Raising a lower bound for paired electrons, a few operators at a time: 8 electrons in 8 orbitals of oxaziridine with its C–O bond stretched to 2.00 Å

Oxaziridine (CH₃NO, SMILES C1NO1), with its C–O bond stretched from 1.38 to 2.00 Å. Bond lengths in Å: C–N 1.24; N–O 1.21; C–H4 1.09. We keep 8 electrons in 8 localized RHF/def2-SVP orbitals, and freeze the other 16. Filled in the mean field: 1 = σ(C–H4), 2 = π(C–N), 3 = p(O), 4 = p′(O). Empty: 5 = p(C) − p(N) + p(O), 6 = σ*(C–H4), 7 = outer p(O), 8 = outer p′(O). Outer orbitals lie beyond the valence shells.

We keep only the states in which every orbital is empty or holds a pair (seniority zero), so that each orbital is a pseudospin. Let b_p remove the pair from orbital p, and n_p = b_p†b_p. Operators on different orbitals commute, b_p b_p = 0 and b_p b_p† = 1 − n_p. Then H = Σ ε_p n_p + Σ_(p<q) [V_pq n_p n_q + K_pq (b_p†b_q + b_q†b_p)], where ε is the energy of a pair, V the repulsion of two pairs and K the exchange integral. It is defined by these rounded values, in millihartree, and any others are zero.
ε1 = −5291, ε2 = −5654, ε3 = −6215, ε4 = −6213, ε5 = −5134, ε6 = −3626, ε7 = −3333, ε8 = −3292
V12 = 1458, V13 = 807, V14 = 882, V15 = 1500, V16 = 2267, V17 = 820, V18 = 779, V23 = 1274, V24 = 1313, V25 = 1695, V26 = 1473, V27 = 1207, V28 = 1220, V34 = 2488, V35 = 1457, V36 = 850, V37 = 2228, V38 = 2299, V45 = 1396, V46 = 923, V47 = 2162, V48 = 2132, V56 = 1521, V57 = 1358, V58 = 1336, V67 = 855, V68 = 816, V78 = 2027
K12 = 15, K13 = 1, K14 = 4, K15 = 23, K16 = 153, K17 = 4, K18 = 1, K23 = 1, K24 = 22, K25 = 140, K26 = 10, K27 = 1, K28 = 8, K34 = 33, K35 = 6, K36 = 6, K37 = 147, K38 = 16, K45 = 81, K46 = 3, K47 = 14, K48 = 129, K56 = 17, K57 = 3, K58 = 34, K67 = 8, K68 = 1, K78 = 25

E₀ is the lowest energy of this H for 4 pairs. Leaving out states can only raise the energy, so a lower bound for this H is not one for the whole active space. ⟨H⟩ is linear in the moments, the expectation values of normal-ordered products. As H is real, we can take the state to be real, so that a product and its adjoint have the same moment. Minimizing ⟨H⟩ over all values of the moments that meet a chosen set of necessary conditions is a semidefinite program, and gives a lower bound (the moment or sum-of-squares hierarchy, or bootstrap).

The conditions that we impose are:
- Products of occupations have the moments of some probability distribution over determinants with 4 pairs. Any other moment has the box bounds ±0.5.
- The square O†O has ⟨O†O⟩ ≥ 0 for every real combination O of the operators in a chosen basis, so that their moment matrix ⟨A†B⟩ is positive semidefinite. The basis can hold products of b, b† and n on up to two orbitals. The matrix has a block for each change in the number of pairs: b (with nb), b† (with nb†), b†b (with 1, n and nn), bb and b†b†. A moment enters the program when it first appears in H or in a condition, so a larger basis can bring new unknowns. So we test a candidate on the known part of its matrix, leaving out the operators whose products with it are new moments.

This H is small enough to diagonalize, so we do that first. To make a trial state, we take the main kets of the exact lowest state, and optimize and round their amplitudes. This trial state, which we don't normalize, gives an upper bound. Its kets list the orbitals that hold a pair.
ψ = 100|1 2 3 4⟩ − 16|1 3 4 5⟩ − 9|2 3 4 6⟩ − 7|1 2 3 5⟩ − 6|1 2 4 7⟩ − 5|1 2 3 8⟩ − |2 3 4 5⟩ + |3 4 5 6⟩ + |1 4 5 7⟩ + |1 3 5 8⟩
Its energy is U ≈ −15207.223, and its correlation energy, counted from its first ket, is 56. The orbitals hold 1.98, 1.95, 1.99, 1.99, 0.06, 0.02, 0.01 and 0.00 electrons. By the gap we mean U minus the lower bound, and by a gain or loss a rise or fall of the lower bound. We also use E₀ to judge our progress and decide when to stop.

We start with an empty basis. The bound is then −16057.

At each step we look for single operators or small groups that would rule out the current minimizer, and shortlist them, mainly by cheap estimates that use ψ. We try each candidate by solving again, and keep the one that raises the bound most per operator. Those that we show or work through are picked afterwards: the winner, and a sample that favours large gains and violations. Choices are made before rounding, and ties or very near ties are broken arbitrarily. Gains, losses and computed bounds follow from the rounded gaps, so a very small gain or loss shows as zero. Moments, matrix entries, weights and other diagnostics are each rounded from unrounded values, so they can disagree in the last digits, or show as zero when small. Numbers are computed in floating point unless they are called proved. Proved bounds are rounded outwards, and the windows between them come from the printed numbers, as do percentages. By the minimizer we mean the optimal moments, taken near their analytic centre if they aren't unique.

The dual solution is a certificate: it writes ⟨H⟩ as the bound plus nonnegative terms, such as weighted squares. A term's slack is its value in ψ, so the slacks add up to the gap and show where the bound, or ψ, falls short. In a tight certificate, an operator's square can therefore have a large weight only if the operator nearly annihilates ψ. A certificate's split into squares isn't unique, so squares that we quote in different places can come from different splits. In tables, O combines the new operators, and perhaps some already in the basis, so that its square has a negative average at the minimizer.

Step 1. The gap is 850. We try 12 candidates, and show 6.
The off-diagonal moments that lower the minimizer's energy most, relative to ψ, are ⟨b3†b7⟩ = −0.5 (−0.06 in ψ; coefficient 294 in ⟨H⟩, counting every term with this moment), ⟨b1†b6⟩ = −0.5 (−0.09 in ψ; coefficient 306 in ⟨H⟩), ⟨b4†b8⟩ = −0.5 (−0.05 in ψ; coefficient 258 in ⟨H⟩) and ⟨b2†b5⟩ = −0.5 (−0.16 in ψ; coefficient 280 in ⟨H⟩).
add | O | ⟨O†O⟩ | in ψ | gain
n1, b1†b6 | b1†b6 + 0.4 n1 | −0.24 | 0.10 | 140
b1, b6 | b6 + 0.4 b1 | −0.24 | 0.10 | 140
b4, b5, b8 | b5 + b8 + 0.6 b4 | −1.8 | 0.26 | 230
b5, b6, b7 | b5 + b6 + b7 | −3.0 | 0.04 | 28
b6, b7, b8 | b6 + b7 + b8 | −3.0 | 0.01 | 34
b2†, b4†, b5† | b2† + b4† + 0.6 b5† | −1.8 | 0.14 | 215
We keep b4, b5 and b8. To see why b8 and b4 go together, note that b8|1 2 3 8⟩ = b4|1 2 3 4⟩. These kets have amplitudes −5 and 100 in ψ, so they cancel in b8 + 0.05 b4. Its square averages to 0.000033 in ψ, against 0.0025 for b8 alone. The new certificate has b4 in the square of b8 + 0.63 b5 + 0.11 b4, with weight 1151, and its cross terms with b4 supply all of the coefficient 258 of ⟨b4†b8⟩ in ⟨H⟩.

Step 2. The gap is 620. We try 17 candidates, and show 9.
(a) The minimizer has ⟨b2†b4⟩ = −0.5 (0.01 in ψ; coefficient 44 in ⟨H⟩), ⟨b2†b5⟩ = −0.5 (−0.16 in ψ; coefficient 280 in ⟨H⟩), ⟨n2⟩ = 0.99, ⟨n4⟩ = 1, ⟨n5⟩ = 0.01 and ⟨b4†b5⟩ = −0.10. For O = b2† + 0.9 b4† + 0.4 b5†,
⟨O†O⟩ = [1 − ⟨n2⟩] + 0.81[1 − ⟨n4⟩] + 0.16[1 − ⟨n5⟩] + 1.8⟨b2†b4⟩ + 0.8⟨b2†b5⟩ + 0.72⟨b4†b5⟩ = 0.01 + 0.00 + 0.16 − 0.90 − 0.40 − 0.07 = −1.20, against 0.03 in ψ.
Adding b2†, b4† and b5† would constrain ⟨b2†b5⟩ and ⟨b2†b4⟩, whose box-bound terms have slack 97 + 22 = 119. They gain 137.
(b) The minimizer has ⟨b2†b8⟩ = −0.5 (0.00 in ψ; coefficient 16 in ⟨H⟩), ⟨n8⟩ = 0.00 and ⟨b5†b8⟩ = 0.00. For O = b5 + b8 + 0.7 b2,
⟨O†O⟩ = ⟨n5⟩ + ⟨n8⟩ + 0.49⟨n2⟩ + 2⟨b5†b8⟩ + 1.4⟨b2†b5⟩ + 1.4⟨b2†b8⟩ = 0.01 + 0.00 + 0.49 + 0.00 − 0.70 − 0.70 = −0.90, against 0.30 in ψ.
Adding b2 would constrain ⟨b2†b5⟩, ⟨b2†b4⟩ and ⟨b2†b8⟩, whose box-bound terms have slack 97 + 22 + 8 = 127. It gains 138.
(c) The minimizer has ⟨b1†b6⟩ = −0.5 (−0.09 in ψ; coefficient 306 in ⟨H⟩), ⟨n1⟩ = 1, ⟨n6⟩ = 0 and ⟨n1n6⟩ = 0. For O = b1†b6 + 0.4 n1,
⟨O†O⟩ = [⟨n6⟩ − ⟨n1n6⟩] + 0.16⟨n1⟩ + 0.8⟨b1†b6⟩ = 0.00 + 0.16 − 0.40 = −0.24, against 0.10 in ψ.
Adding n1 and b1†b6 would constrain ⟨b1†b6⟩, whose box-bound term has slack 126. They gain 140.
Gains from other candidates: b6†b1 and n6 → 140; b1 → 25; b6 → 21; b6 and b7 → 71; b7 → 42; n1b6† and n6b1† → 140.
We keep b2. Note that b5|1 3 4 5⟩ = b2|1 2 3 4⟩. These kets have amplitudes −16 and 100 in ψ, so they cancel in b5 + 0.16 b2. Its square averages to 0.0049 in ψ, against 0.030 for b5 alone. The new certificate has b2 in the square of b5 + 0.16 b2 + 0.1 b4 + 0.06 b8, with weight 851, and its cross terms with b2 supply all of the coefficient 280 of ⟨b2†b5⟩ in ⟨H⟩.

Step 3. The gap is 482. We try 16 candidates, and show 10.
(a) The minimizer has ⟨b7†b8⟩ = −0.5 (0.00 in ψ; coefficient 50 in ⟨H⟩), ⟨n7⟩ = 0 and ⟨n8⟩ = 0.00. For O = b7 + b8,
⟨O†O⟩ = ⟨n7⟩ + ⟨n8⟩ + 2⟨b7†b8⟩ = 0.00 + 0.00 − 1.00 = −1.00, against 0.01 in ψ.
Adding b7 would constrain ⟨b7†b8⟩, ⟨b4†b7⟩, ⟨b5†b7⟩ and ⟨b2†b7⟩, whose box-bound terms have slack 25 + 14 + 3 + 1 = 43. It gains 43.
(b) The minimizer has ⟨b6†b7⟩ = −0.5 (0.00 in ψ; coefficient 16 in ⟨H⟩), ⟨b6†b8⟩ = −0.5 (0.00 in ψ; coefficient 2 in ⟨H⟩), ⟨n1⟩ = 1, ⟨n6⟩ = 0, ⟨b1†b6⟩ = −0.5, ⟨b1†b7⟩ = −0.5 and ⟨b1†b8⟩ = −0.5. For O = b6 + b7 + b8 + 0.6 b1,
⟨O†O⟩ = ⟨n6⟩ + ⟨n7⟩ + ⟨n8⟩ + 0.36⟨n1⟩ + 2⟨b6†b7⟩ + 2⟨b6†b8⟩ + 1.2⟨b1†b6⟩ + 2⟨b7†b8⟩ + 1.2⟨b1†b7⟩ + 1.2⟨b1†b8⟩ = 0.36 (diagonal) − 4.80 (cross terms) = −4.44, against 0.27 in ψ.
Adding b1, b6 and b7 would constrain ⟨b1†b6⟩, ⟨b7†b8⟩, ⟨b1†b5⟩, ⟨b5†b6⟩ and 11 more, whose box-bound terms have slack 126 + 25 + 23 + 17 + 64 = 255. They gain 256, and separately they gain 30, 31 and 43.
Gains from other candidates: n1 and b1†b6 → 140; b6†b1 and n6 → 140; b1 → 30; b3 → 25; b6 → 31; n4b2 → 8; b6† and n6b1† → 140; n1b6† and n6b1† → 140.
We keep b1, b6 and b7. Note that b6|2 3 4 6⟩ = b1|1 2 3 4⟩. These kets have amplitudes −9 and 100 in ψ, so they cancel in b6 + 0.09 b1. Its square averages to 0.00011 in ψ, against 0.0078 for b6 alone. The new certificate has b1 in the square of b6 + 0.15 b5 + 0.1 b1 + 0.04 b2 + …, with weight 1521, and its cross terms with b1 supply all of the coefficient 306 of ⟨b1†b6⟩ in ⟨H⟩.

Step 4. The gap is 225.7. We try 19 candidates, and show 9.
Off the diagonal, the energy is lowered most by ⟨b3†b7⟩ = −0.5 (−0.06 in ψ; coefficient 294 in ⟨H⟩), ⟨b3†b4⟩ = −0.5 (0.00 in ψ; coefficient 66 in ⟨H⟩), ⟨b2†b4⟩ = −0.5 (0.01 in ψ; coefficient 44 in ⟨H⟩) and ⟨b3†b8⟩ = −0.5 (0.00 in ψ; coefficient 32 in ⟨H⟩).
The minimizer has ⟨b1†b4⟩ = −0.49 (0.00 in ψ; coefficient 8 in ⟨H⟩), ⟨n1⟩ = 0.99, ⟨n4⟩ = 1 and ⟨n1n4⟩ = 0.99. For O = b4 − 0.9 n1b4 + 0.4 b1,
⟨O†O⟩ = ⟨n4⟩ + 0.81⟨n1n4⟩ + 0.16⟨n1⟩ − 1.8⟨n1n4⟩ + 0.8⟨b1†b4⟩ = 1.00 + 0.80 + 0.16 − 1.78 − 0.39 = −0.21, against 0.18 in ψ.
Adding n1b4 would bring in 5 new moments. It gains 1.5.
Other candidates:
add | O | ⟨O†O⟩ | in ψ | gain
1, b3†b7, b4†b3 | b3†b7 + b4†b3 + 0.7 | −0.91 | 0.42 | 170.0
n3, b3†b7 | b3†b7 + 0.4 n3 | −0.24 | 0.12 | 137.1
b3 | b1 + b2 + b3 + b4 | −2.0 | 4.0 | 170.2
n4b1 | b1 − 0.9 n4b1 + 0.4 b4 | −0.22 | 0.18 | 1.7
b1†, b3†, b4† | b1† + b3† + b4† | −3.0 | 0.02 | 35.7
b3†, b4†, b7† | b3† + 0.9 b4† + 0.3 b7† | −1.1 | 0.06 | 133.4
b7†, n7b3† | n7b3† + 0.4 b7† | −0.24 | 0.12 | 137.0
n3b7†, n7b3† | n7b3† + 0.4 n3b7† | −0.24 | 0.12 | 137.1
We keep b3. Note that b7|1 2 4 7⟩ = b3|1 2 3 4⟩. These kets have amplitudes −6 and 100 in ψ, so they cancel in b7 + 0.06 b3. Its square averages to 0.000055 in ψ, against 0.0035 for b7 alone. The new certificate has b3 in the square of b7 + 0.11 b8 + 0.06 b3 + 0.04 b5 + …, with weight 2420, and its cross terms with b3 supply all of the coefficient 294 of ⟨b3†b7⟩ in ⟨H⟩.

Step 5. The gap is 55.5. We try 25 candidates, and show 9.
Terms with most slack, taking at most one from each block: 61(0.5 + ⟨b3†b4⟩) has 31; 18(0.5 + ⟨b1†b2⟩) has 9; 14(0.5 + ⟨b2†b4⟩) has 7.
(a) The minimizer has ⟨b3†b4⟩ = −0.5 (0.00 in ψ; coefficient 66 in ⟨H⟩), ⟨n3⟩ = 1.00, ⟨n4⟩ = 1.00 and ⟨n3n4⟩ = 0.99. For O = n3b4† + n4b3†,
⟨O†O⟩ = [⟨n3⟩ − ⟨n3n4⟩] + [⟨n4⟩ − ⟨n3n4⟩] + 2⟨b3†b4⟩ = 0.01 + 0.01 − 1.00 = −0.98, against 0.01 in ψ.
Adding n3b4† and n4b3† would constrain ⟨b3†b4⟩, whose box-bound term has slack 31. They gain 30.6.
(b) The minimizer has ⟨b2†b4⟩ = −0.5 (0.01 in ψ; coefficient 44 in ⟨H⟩), ⟨b1†b2⟩ = −0.5 (0.00 in ψ; coefficient 30 in ⟨H⟩), ⟨b1†b4⟩ = −0.49 (0.00 in ψ; coefficient 8 in ⟨H⟩), ⟨n1⟩ = 0.99 and ⟨n2⟩ = 0.99. For O = b1† + b2† + b4†,
⟨O†O⟩ = [1 − ⟨n1⟩] + [1 − ⟨n2⟩] + [1 − ⟨n4⟩] + 2⟨b1†b2⟩ + 2⟨b1†b4⟩ + 2⟨b2†b4⟩ = 0.01 + 0.01 + 0.00 − 1.00 − 0.98 − 1.00 = −2.96, against 0.07 in ψ.
Adding b1†, b2† and b4† would constrain ⟨b1†b2⟩ and ⟨b2†b4⟩, whose box-bound terms have slack 9 + 7 = 16. They gain 20.2.
(c) For O = b4 − 0.9 n3b4 + 0.4 b3,
⟨O†O⟩ = ⟨n4⟩ + 0.81⟨n3n4⟩ + 0.16⟨n3⟩ − 1.8⟨n3n4⟩ + 0.8⟨b3†b4⟩ = 1.00 + 0.80 + 0.16 − 1.78 − 0.40 = −0.22, against 0.17 in ψ.
Adding n3b4 would bring in 6 new moments. It gains 25.4.
Gains from other candidates: n3 and b3†b4 → 25.3; b4†b3, n4 and n3n4 → 30.6; n3b2 → 0.2; n4b2 → 7.6; n4b3 → 25.2; b4† and n4b3† → 30.6.
We keep n3b4. Note that n3b4|1 2 3 4⟩ = b4|1 2 3 4⟩. So this ket of ψ is annihilated by n3b4 − b4. Its square averages to 0.004 in ψ, against 1.0 for n3b4 alone. The new certificate has n3b4 in the square of b4 − n3b4 + 0.12 b3 + …, with weight 253.

Step 6. The gap is 30.1. We try 31 candidates, and show 10.
Terms with most slack: 21(0.5 + ⟨b1†b2⟩) has 10; 16(0.5 + ⟨b2†b4⟩) has 8; the square of b4 − 0.93 n3b4 + 0.52 b8 + 0.44 b7 + … with weight 262 has 5.
(a) The minimizer has ⟨b1†b2⟩ = −0.5 (0.00 in ψ; coefficient 30 in ⟨H⟩), ⟨n1⟩ = 0.99, ⟨n2⟩ = 0.99 and ⟨n1n2⟩ = 0.98. For O = n1b2† + n2b1†,
⟨O†O⟩ = [⟨n1⟩ − ⟨n1n2⟩] + [⟨n2⟩ − ⟨n1n2⟩] + 2⟨b1†b2⟩ = 0.01 + 0.01 − 1.00 = −0.98, against 0.04 in ψ.
Adding n1b2† and n2b1† would constrain ⟨b1†b2⟩, whose box-bound term has slack 10.3. They gain 10.4.
(b) For O = b1 − 0.9 n2b1 + 0.5 b2,
⟨O†O⟩ = ⟨n1⟩ + 0.81⟨n1n2⟩ + 0.25⟨n2⟩ − 1.8⟨n1n2⟩ + ⟨b1†b2⟩ = 0.99 + 0.79 + 0.25 − 1.76 − 0.50 = −0.23, against 0.28 in ψ.
Adding n2b1 would bring in 7 new moments. It gains 8.2.
(c) The minimizer has ⟨b2†b4⟩ = −0.5 (0.01 in ψ; coefficient 44 in ⟨H⟩), ⟨n4⟩ = 1 and ⟨n2n4⟩ = 0.99. For O = b2 − 0.9 n4b2 + 0.4 b4,
⟨O†O⟩ = ⟨n2⟩ + 0.81⟨n2n4⟩ + 0.16⟨n4⟩ − 1.8⟨n2n4⟩ + 0.8⟨b2†b4⟩ = 0.99 + 0.80 + 0.16 − 1.78 − 0.40 = −0.23, against 0.18 in ψ.
Adding n4b2 would bring in 6 new moments. It gains 8.4.
Gains from other candidates: b2†b1, n2 and n1n2 → 10.4; n1b2 → 9.1; n1b3 → 0.1; n1b4 → 1.5; n2b3 → 0.1; n4b1 → 1.7; b1†, b2† and b4† → 20.4.
We keep n1b2.

Step 7. The gap is 20.99. We try 31 candidates, and show 8.
Terms with most slack: 14(0.5 + ⟨n1b2†b4⟩) has 7; the square of b4 − 0.91 n3b4 + 0.55 b8 + 0.46 b7 + … with weight 247 has 5; 2.9(0.5 + ⟨b2†b4⟩) has 1.5.
add | O | ⟨O†O⟩ | in ψ | gain
b2†b1, b4†b1 | b2†b1 + b4†b1 | −1.0 | 0.05 | 8.32
n2b1 | b1 + b2 − n1b2 − n2b1 | −0.13 | 0.036 | 1.30
n3b2 | n1b2 − 0.9 n3b2 − 0.5 b3 | −0.24 | 0.27 | 0.05
n4b1 | b1 − 0.9 n4b1 + 0.5 n3b4 | −0.24 | 0.27 | 1.29
n4b2 | b2 − 0.9 n4b2 + 0.4 b4 | −0.23 | 0.18 | 7.95
n1b2†, n1b4† | n1b2† + n1b4† | −1.0 | 0.05 | 8.32
n1b2†, n2b4† | n1b2† + n2b4† | −1.0 | 0.05 | 8.32
n3b1†, n1b4† | n3b1† + n1b4† | −1.0 | 0.02 | 1.19
We keep n4b2. The new certificate has n4b2 in the square of n4b2 − 0.83 b2 − 0.17 n1b2 − 0.04 b4 + …, with weight 212.

If a square averages to −v at the minimizer, forcing it up to zero should raise the bound by about kv²/2, where k is its stiffness. A new operator often gains more than that, since it allows other squares too. One extra solve gives the stiffness of every square: 1/k = gᵀ(∇²Φ)⁻¹g, where g is the gradient of that average with respect to the independent moments, and Φ = −μ Σ log det is the interior-point solver's barrier, summed over the blocks and scalar inequalities, at the central path's point with μ = gap/200. These estimates can be a poor guide, so we leave them out at steps where box bounds account for much of the gap, and out of a step's table, or its set of worked examples, if that has an estimate far above the gap.

Step 8. The gap is 13.04. We try 32 candidates, and show 8.
Terms with most slack: the square of b4 − 0.92 n3b4 + 0.53 b8 + 0.45 b7 + … with weight 250 has 5.1.
(a) The minimizer has ⟨n3b1†b4⟩ = −0.5 (0.00 in ψ; coefficient 0 in ⟨H⟩), ⟨n1⟩ = 0.99, ⟨n3⟩ = 0.98, ⟨n1n3⟩ = 0.98 and ⟨n1n4⟩ = 0.99. For O = n3b1† + n1b4†,
⟨O†O⟩ = [⟨n3⟩ − ⟨n1n3⟩] + [⟨n1⟩ − ⟨n1n4⟩] + 2⟨n3b1†b4⟩ = 0.00 + 0.00 − 1.00 = −1.00, against 0.02 in ψ.
Adding n3b1† and n1b4† would give the enlarged matrix the lowest eigenvalue −0.50, whose eigenvector's square has stiffness 49, which suggests a gain of 6.1. They gain 1.47.
(b) The minimizer has ⟨b3†b4⟩ = −0.12 (0.00 in ψ; coefficient 66 in ⟨H⟩), ⟨n4⟩ = 1.00 and ⟨n3n4⟩ = 0.983. For O = b3 + 0.9 b4 − 0.9 n3b4 − 0.9 n4b3,
⟨O†O⟩ = ⟨n3⟩ + 0.81⟨n4⟩ + 1.62⟨n3n4⟩ + 1.8⟨b3†b4⟩ − 3.42⟨n3n4⟩ = 0.98 + 0.81 + 1.59 − 0.22 − 3.36 = −0.20, against 0.020 in ψ.
Adding n4b3 would bring in 6 new moments, and give eigenvalue −0.060 and stiffness 2900, so we expect 5.2. It gains 4.48.
(c) The minimizer has ⟨n3b1†b4⟩ = −0.5 (0.00 in ψ; coefficient 0 in ⟨H⟩). For A = b1†b3 and B = b4†b3,
⟨A†A⟩ = ⟨n3⟩ − ⟨n1n3⟩ = 0
⟨A†B⟩ = ⟨n3b1†b4⟩ = −0.5, ⟨B†B⟩ = ⟨n3⟩ − ⟨n3n4⟩ = 0.00
So O = A + B has ⟨O†O⟩ = −1.0, against 0.02 in ψ.
Adding b1†b3 and b4†b3 would give eigenvalue −0.50 and stiffness 49, so we expect 6.1. They gain 1.47.
Gains from other candidates: n2b4 → 0.41; b1† and b4† → 1.50; b4† and n4b1† → 1.50; n3b1†, n1b4† and n4b1† → 1.59; n1b4† and n4b1† → 1.50.
We keep n4b3.

Step 9. The gap is 8.56. We try 32 candidates, and show 11.
Terms with most slack: the square of b5 + 0.66 b2 + 0.37 b7 − 0.34 n4b2 + … with weight 351 has 3.1; 2.6(0.5 + ⟨b1†b4⟩) has 1.3.
(a) The minimizer has ⟨n4b1†b2⟩ = −0.10 (0.00 in ψ; coefficient 0 in ⟨H⟩), ⟨n1⟩ = 0.99, ⟨n1n2⟩ = 0.961, ⟨n2n4⟩ = 0.96 and ⟨n1n2n4⟩ = 0.96. For O = n1b2 − n4b2 − 0.9 b1 + 0.9 n2b1,
⟨O†O⟩ = 1.81⟨n1n2⟩ + ⟨n2n4⟩ + 0.81⟨n1⟩ − 2⟨n1n2n4⟩ + 1.8⟨n4b1†b2⟩ − 1.62⟨n1n2⟩ = 1.739 + 0.960 + 0.802 − 1.920 − 0.180 − 1.557 = −0.156, against 0.038 in ψ.
Adding n2b1 would bring in 8 new moments, and give eigenvalue −0.045 and stiffness 3900, so we expect 3.9. It gains 1.57.
(b) The minimizer has ⟨b1†b4⟩ = −0.5 (0.00 in ψ; coefficient 8 in ⟨H⟩), ⟨n4⟩ = 1.00 and ⟨n1n4⟩ = 0.99. For O = b4 − 0.9 n1b4 + 0.5 b1,
⟨O†O⟩ = ⟨n4⟩ + 0.81⟨n1n4⟩ + 0.25⟨n1⟩ − 1.8⟨n1n4⟩ + ⟨b1†b4⟩ = 1.00 + 0.80 + 0.25 − 1.78 − 0.50 = −0.23, against 0.27 in ψ.
Adding n1b4 would bring in 5 new moments, and give eigenvalue −0.19 and stiffness 36, so we expect 0.65. It gains 1.52.
Gains from other candidates: b1†b3 and b4†b3 → 1.39; n1b3 → 0.06; n2b3 → 0.09; n3b1 → 0.06; n4b1 → 1.52; b1† and b4† → 1.52; b1† and n1b4† → 1.52; n1b3† and n3b1† → 0.07; n1b4† and n4b1† → 1.52.
We keep n2b1. The new certificate has n2b1 in the square of n1b2 − 0.53 b2 − 0.5 b1 + 0.5 n2b1 + …, with weight 21.

Step 10. The gap is 6.99. We try 32 candidates, and show 11.
(a) The minimizer has ⟨n3b1†b4⟩ = −0.5 (0.00 in ψ; coefficient 0 in ⟨H⟩), ⟨n1⟩ = 0.99, ⟨n1n4⟩ = 0.99 and ⟨n3n4⟩ = 0.99. For O = b1 − 0.9 n4b1 + 0.5 n3b4,
⟨O†O⟩ = ⟨n1⟩ + 0.81⟨n1n4⟩ + 0.25⟨n3n4⟩ − 1.8⟨n1n4⟩ + ⟨n3b1†b4⟩ = 0.99 + 0.80 + 0.25 − 1.78 − 0.50 = −0.24, against 0.27 in ψ.
Adding n4b1 would bring in 4 new moments, and give eigenvalue −0.16 and stiffness 120, so we expect 1.5. It gains 1.37.
(b) The minimizer has ⟨b1†b4⟩ = −0.5 (0.00 in ψ; coefficient 8 in ⟨H⟩). For O = b1† + n1b4†,
⟨O†O⟩ = [1 − ⟨n1⟩] + [⟨n1⟩ − ⟨n1n4⟩] + 2⟨b1†b4⟩ = 0.01 + 0.00 − 1.00 = −0.99, against 0.02 in ψ.
Adding b1† and n1b4† would give eigenvalue −0.49 and stiffness 74, so we expect 8.9, except that a gain can't exceed the gap. They gain 1.45.
(c) The minimizer has ⟨n4⟩ = 1.00. For O = b4† + n4b1†,
⟨O†O⟩ = [1 − ⟨n4⟩] + [⟨n4⟩ − ⟨n1n4⟩] + 2⟨b1†b4⟩ = 0.00 + 0.01 − 1.00 = −0.99, against 0.02 in ψ.
Adding b4† and n4b1† would give eigenvalue −0.49 and stiffness 74, so we expect 8.9, except that a gain can't exceed the gap. They gain 1.45.
Gains from other candidates: b1†b3 and b4†b3 → 1.32; b4†b1, n4 and n1n4 → 1.45; n1b4 → 1.24; n3b2 → 0.05; b1† and b4† → 1.44; n3b1† and n1b4† → 1.32; n1b4† and n4b1† → 1.45; n1b4†, n4b1† and n3b4† → 1.45.
We keep n4b1.

Step 11. The gap is 5.62. We try 31 candidates, and show 7.
Off the diagonal, the energy is lowered most by ⟨b2†b4⟩ = −0.06 (0.01 in ψ; coefficient 44 in ⟨H⟩), ⟨b4†b5⟩ = −0.081 (−0.067 in ψ; coefficient 162 in ⟨H⟩) and ⟨b3†b7⟩ = −0.063 (−0.059 in ψ; coefficient 294 in ⟨H⟩).
add | lowest eigenvector of the enlarged matrix | eigenvalue −v | eigenvector's square in ψ | k | kv²/2 | gain
b3†b7, n3n4 | b3†b7 + 0.06 n3n4 | −0.0039 | 0.00004 | 150000 | 1.1 | 0.54
n2b4 | 0.5 n4b2 + 0.5 n2b4 − 0.4 b2 − 0.3 b1 + … | −0.034 | 0.017 | 250 | 0.14 | 0.75
n3b2 | 0.8 n3b2 − 0.3 b2 − 0.3 n4b2 − 0.2 n1b2 + … | −0.21 | 0.27 | 1.5 | 0.03 | 0.06
n4b7 | 0.8 n4b7 + 0.5 b7 + 0.05 n4b3 + 0.04 b3 + … | −0.0064 | 0.00010 | 61000 | 1.2 | 0.54
b1†, b2†, b3† | 0.7 b3† + 0.5 b1† − 0.5 b2† | −0.69 | 0.009 | 1.3 | 0.31 | 0.18
n1b3†, n3b1† | 0.7 n1b3† + 0.7 n3b1† | −0.50 | 0.006 | 1.4 | 0.18 | 0.12
b3b4, b4b7 | b4b7 + 0.06 b3b4 | −0.0039 | 0.00004 | 160000 | 1.2 | 0.54
We keep n2b4.

Step 12. The gap is 4.87. We try 31 candidates, and show 8.
Terms with most slack: the square of b5 + 0.34 b7 + 0.26 b8 + 0.24 b2 + … with weight 667 has 1.8; 139⟨n1n2n3n5⟩ has 0.7.
add | eigenvector | −v | in ψ | k | kv²/2 | gain
b5†b4, n2n5 | n2n5 + 0.09 b5†b4 | −0.0081 | 0.00063 | 44000 | 1.4 | 1.08
n1b3 | 0.7 n1b3 − 0.4 b3 − 0.4 n4b3 − 0.3 b1 + … | −0.19 | 0.18 | 2.6 | 0.05 | 0.10
n2b5 | 0.8 n2b5 + 0.5 b5 + 0.08 n2b4 + 0.05 b4 + … | −0.014 | 0.0016 | 16000 | 1.6 | 1.14
n2b8 | 0.8 n2b8 + 0.5 b8 + 0.04 n2b4 + 0.03 b4 + … | −0.0043 | 0.00008 | 53000 | 0.49 | 0.16
n3b1 | 0.7 n3b1 − 0.4 b1 − 0.4 n4b1 − 0.2 n4b3 + … | −0.21 | 0.27 | 2.2 | 0.05 | 0.11
n1b3†, n3b1† | 0.7 n1b3† + 0.7 n3b1† | −0.49 | 0.006 | 1.5 | 0.18 | 0.12
n2b5†, n5b4† | n5b4† + 0.09 n2b5† | −0.0081 | 0.00063 | 40000 | 1.3 | 0.88
b2b4, b2b5 | b2b5 + 0.09 b2b4 | −0.0081 | 0.00063 | 44000 | 1.4 | 1.08
We keep n2b5. The new certificate has n2b5 in the square of n2b5 + 0.08 n2b4 + …, with weight 171.

Step 13. The gap is 3.73. We try 32 candidates, and show 9.
Off the diagonal, the energy is lowered most by ⟨b2†b5⟩ = −0.163 (−0.155 in ψ; coefficient 280 in ⟨H⟩), ⟨b2†b4⟩ = −0.016 (0.011 in ψ; coefficient 44 in ⟨H⟩) and ⟨b4†b5⟩ = −0.073 (−0.067 in ψ; coefficient 162 in ⟨H⟩).
add | eigenvector | −v | in ψ | k | kv²/2 | gain
b1†b2, b3†b2 | 0.7 b3†b2 + 0.7 b1†b2 | −0.50 | 0.006 | 1.6 | 0.20 | 0.12
n1b4 | 0.6 n1b4 + 0.5 n4b1 − 0.3 b1 − 0.3 n2b1 + … | −0.063 | 0.016 | 570 | 1.1 | 0.35
n1b8 | 0.7 b8 − 0.5 n1b8 + 0.3 n4b1 − 0.3 b1 + … | −0.0013 | 0.00095 | 300000 | 0.25 | 0.08
n2b3 | 0.7 n2b3 − 0.5 b3 − 0.4 n4b3 + 0.2 n1b2 + … | −0.17 | 0.24 | 1.6 | 0.02 | 0.07
n2b8 | 0.9 n2b8 + 0.5 b8 + 0.04 n2b4 + 0.03 b4 + … | −0.0044 | 0.00009 | 45000 | 0.44 | 0.17
n3b2 | 0.7 n3b2 − 0.3 b2 − 0.3 n1b2 − 0.3 n4b2 + … | −0.24 | 0.34 | 1.1 | 0.03 | 0.08
n4b8 | 0.9 b8 − 0.5 n4b8 + … | −0.0017 | 0.00004 | 480000 | 0.69 | 0.36
n1b4†, n4b1† | 0.7 n4b1† + 0.7 n1b4† | −0.087 | 0.0082 | 390 | 1.5 | 0.32
b3b4, b3b8 | b3b8 + 0.05 b3b4 | −0.0028 | 0.00003 | 210000 | 0.82 | 0.36
We keep n4b8. The new certificate has n4b8 in the square of n4b8 − 0.52 b8 + 0.03 b1 − 0.03 n4b1 + …, with weight 3354.

With 17 operators added, the bound is −15210.59 and the gap is 3.37. We stop here to keep the program small.

Gains from completing one block: b†b → 2.72; b → 1.45; b† → 2.71; bb → 0.06; b†b† → 0.40.
Putting every allowed operator into the basis would leave a gap of 0.654.

A cheaper search takes the candidate with the highest score per operator at each step, without trying the others. Let −v be the lowest eigenvalue that the candidate's block would have at the minimizer, and s the average in ψ of that eigenvector's square. From the same start, each score picks up to 13 operators, and stops sooner if it finds no candidate that fits. These are its picks, and the gap after each:
By the violation v: b5, b6 and b7 → 822; b8 → 762; b1 → 595; b2 → 454; b3 → 286.3; b4 → 55.5; b1†, b2† and b4† → 35.3; b3† → 4.49; b5† → 3.06.
By the relative violation v/(v + s): n7 and b7†b8 → 825; b7†b6 → 817; b6†b8 → 816; b7†b5 → 813; b5†b8 → 779; b5†b6 → 762; b7†b3 → 624; b3†b6 → 618; b3†b8 → 602; b3†b5 → 596; n3n7 → 596; b7†b2 → 595.
By their product v²/(v + s): b6, b7 and b8 → 816; b5 → 762; b1, b2 and b4 → 225.7; b3 → 55.5; b1†, b2† and b4† → 35.3; b3† → 4.49; b5† → 3.06.
The search above left 6.99 after 13 operators.

For a proof in whole numbers, we take the conditions that we chose, and leave out operators or split blocks wherever that loses little. We then search for whole numbers near their sum-of-squares certificate for 40⟨H⟩, by lattice reduction and simulated annealing, having found nothing good enough for 4⟨H⟩, 10⟨H⟩ or 20⟨H⟩. Each Gram matrix Z below is given by its lower triangle. It is positive semidefinite, since in Gaussian elimination every pivot is positive, and so Σ Z_AB ⟨A†B⟩ ≥ 0.

n4b8: 153672
b8: −99148 99268
b7: 0 1000 95923
b6: 0 40 320 70034
n2b5: 0 0 0 0 36544
b5: 0 1360 120 680 −15002 33625
b4: −5004 5160 560 120 −1387 3240 3250
n3b4: 0 0 0 0 0 0 −2481 2464
b2: −95 320 40 400 −2608 5600 880 0 2257
b1: 14 40 160 6120 −192 920 160 0 600 1658
b3: −605 640 5880 240 0 240 1320 −1220 40 40 1044
n1b2: 0 0 0 0 156 0 0 0 −796 −370 1 949
n4b1: 6 −20 0 0 0 0 −82 5 −77 −909 −9 −58 918
n4b3: 1118 −513 0 0 0 0 −1262 1218 −9 0 −678 1 4 682
n4b2: 197 −102 0 0 −65 0 −331 −3 −522 −69 0 −142 146 9 650
n2b4: −3 0 0 0 3047 −1660 −320 −9 −612 −14 0 15 −3 1 312 435
n2b1: 0 0 0 0 545 −353 −27 0 −409 −190 0 424 −12 0 −69 41 201
Pivots: 153672, 35298, 95895, 70033, 36544, 27407, 2680, 167, 705, 947, 73, 47, 3.6, 0.73, 0.63, 0.20, 0.26

Subtract the averages of all these from 40⟨H⟩. For example, these coefficients of 40⟨H⟩ split as follows:
⟨b1†b6⟩: 12240 = 12240 (b)
⟨b2†b5⟩: 11200 = 11200 (b)
⟨b3†b7⟩: 11760 = 11760 (b)
⟨b4†b5⟩: 6480 = 6480 (b)
⟨b4†b8⟩: 10320 = 10320 (b)
The part of the remainder that has only occupations is −213298⟨n1⟩ − 228417⟨n2⟩ − 249644⟨n3⟩ − 251770⟨n4⟩ − 238985⟨n5⟩ − 215074⟨n6⟩ − 229243⟨n7⟩ − 230948⟨n8⟩ + 59142⟨n1n2⟩ + 32280⟨n1n3⟩ + 36180⟨n1n4⟩ + 60000⟨n1n5⟩ + 90680⟨n1n6⟩ + 32800⟨n1n7⟩ + 31160⟨n1n8⟩ + 50960⟨n2n3⟩ + 53119⟨n2n4⟩ + 61260⟨n2n5⟩ + 58920⟨n2n6⟩ + 48280⟨n2n7⟩ + 48800⟨n2n8⟩ + 102692⟨n3n4⟩ + 58280⟨n3n5⟩ + 34000⟨n3n6⟩ + 89120⟨n3n7⟩ + 91960⟨n3n8⟩ + 55840⟨n4n5⟩ + 36920⟨n4n6⟩ + 86480⟨n4n7⟩ + 129904⟨n4n8⟩ + 60840⟨n5n6⟩ + 54320⟨n5n7⟩ + 53440⟨n5n8⟩ + 34200⟨n6n7⟩ + 32640⟨n6n8⟩ + 81080⟨n7n8⟩ + 308⟨n1n2n4⟩ + 18⟨n2n3n4⟩.
Its lowest values on determinants are −608430 on n1n2n3n4, −608425 on n1n3n4n5, −608422 on n1n2n3n5, −608276 on n2n3n4n6, −608020 on n1n2n3n7 and −608005 on n1n2n3n8.
The rest is −2⟨n1b2†b3⟩ + 10⟨n4b1†b3⟩ − 2⟨n1n4b2†b3⟩, which by the box bounds is at least −7.
So E₀ ≥ −608437/40. The computed bound was −15210.59, so this shorter proof gives up 0.34.

With the trial state, we have proved −15210.93 ≤ E₀ ≤ −15207.22, a window of 3.71, or 6.6% of ψ's correlation energy. Our earlier diagonalization gave E₀ ≈ −15207.88, so the lower bound is off by 3.05 and the upper by 0.66.